The Neumann gap of a polyomino of 15 squares

· · A · · ·
· B C · · ·
D E F · · ·
G H I J K L
· M N O · ·

With ∂ψ/∂n = 0 on the boundary of these 15 unit squares, the continuum −∇² has λ₁ = 0. Bound λ₂. Refine the bounds with high-order elements.

Bounds are rounded outwards (lower ones down, upper ones up). Widths come from the printed bounds.

Let m be the mean of ψ on a square. Over adjacent pairs, Σ(m − m′)² ≤ ∫|∇ψ|², and the variance within the squares is at most ∫|∇ψ|²/π². Adding the variances between and within them gives 1/λ₂ ≤ 1/a + 1/π², where a is the gap of the squares' graph Laplacian.

Dropping BE, DG, EH, MN and NO leaves a tree. Join every pair of squares by its path. By Cauchy–Schwarz, 15/a is at most the largest total length of the paths through one link.

link | smaller side | sizes | each side's summed distances to it | total length
FI | ABCDEF | 6, 9 | 8, 14 | 6×9 + 9×8 + 6×14 = 210
IJ | JKLO | 4, 11 | 4, 20 | 4×11 + 11×4 + 4×20 = 168
CF | ABC | 3, 12 | 2, 26 | 3×12 + 12×2 + 3×26 = 138
HI | GHM | 3, 12 | 2, 23 | 3×12 + 12×2 + 3×23 = 129
JK | KL | 2, 13 | 1, 32 | 2×13 + 13×1 + 2×32 = 103
EF | DE | 2, 13 | 1, 28 | 2×13 + 13×1 + 2×28 = 95
KL | L | 1, 14 | 0, 45 | 14 + 45 = 59
DE | D | 1, 14 | 0, 41 | 14 + 41 = 55
AC | A | 1, 14 | 0, 39 | 14 + 39 = 53
BC | B | 1, 14 | 0, 39 | 14 + 39 = 53
GH | G | 1, 14 | 0, 36 | 14 + 36 = 50
HM | M | 1, 14 | 0, 36 | 14 + 36 = 50
JO | O | 1, 14 | 0, 34 | 14 + 34 = 48
IN | N | 1, 14 | 0, 27 | 14 + 27 = 41

So a ≥ 1/14 and λ₂ ≥ 0.0709. The full Laplacian has the diagonal (1, 2, 3, 2, 4, 3, 2, 4, 4, 3, 2, 1, 2, 3, 2). With 0.218 taken off it, the pivots are 0.782, 1.78, 0.942, 1.78, 2.33, 0.626, 0.848, −0.664, 18.2, 2.73, 1.42, 0.075, 1.82, 2.45, 0.0014. Only H's is negative, so a > 0.218 and λ₂ ≥ 0.213. From above, try a bilinear ψ with these corner values:

  ·   · −13 −13   ·   ·   ·
  · −10 −11 −12   ·   ·   ·
 −7  −8  −8  −8   ·   ·   ·
 −7  −6  −4   1  13  21  24
 −6  −3   0   5  11  21  24
  ·  −1   1   6   8   ·   ·

Summed from A to O, ∫|∇ψ|² = (16 + 40 + 76 + 10 + 64 + 316 + 52 + 112 + 246 + 528 + 496 + 54 + 52 + 156 + 118)/6 = 1168/3, ∫ψ² = (5410 + 3100 + 3460 + 1768 + 1552 + 964 + 1114 + 436 + 132 + 2280 + 10048 + 18252 + 46 + 402 + 2080)/36 = 12761/9 and ∫ψ = −3/2. Without its mean, ψ gives λ₂ ≤ 0.275. On triangles of diameter h, Crouzeix–Raviart elements with Liu's correction, and conforming linear ones, give these lower and upper bounds:

h | edges | lower | upper | width/upper | time
1 | 101 | 0.229 | 0.277 | 17% | 20 ms
1/2 | 382 | 0.243 | 0.261 | 6.9% | 20 ms
1/4 | 1484 | 0.2484 | 0.2554 | 2.7% | 40 ms
1/8 | 5848 | 0.2505 | 0.2533 | 1.1% | 0.2 s (also bounding λ₃ to λ₆)

The finest mesh also proves λ₃ ≥ ρ = 0.53. For a normalized trial state u of energy Λ < ρ and a field σ with div σ = −Λu and σ·n = 0 on the walls, let η² = ∫|σ − ∇u|². Lehmann–Goerisch gives 1/λ₂ ≤ 1/Λ + ρη²/(Λ²(ρ − Λ)).

degree | triangles | η² | lower | upper Λ | width/upper | time
2 | 60 | 0.0051 | 0.2460 | 0.2555 | 3.7% | 20 ms
3 | 180, graded | 6.83×10⁻⁵ | 0.25179 | 0.25193 | 0.056% | 20 ms
4 | 300, graded | 1.9×10⁻⁶ | 0.2518689 | 0.2518726 | 0.0015% | 60 ms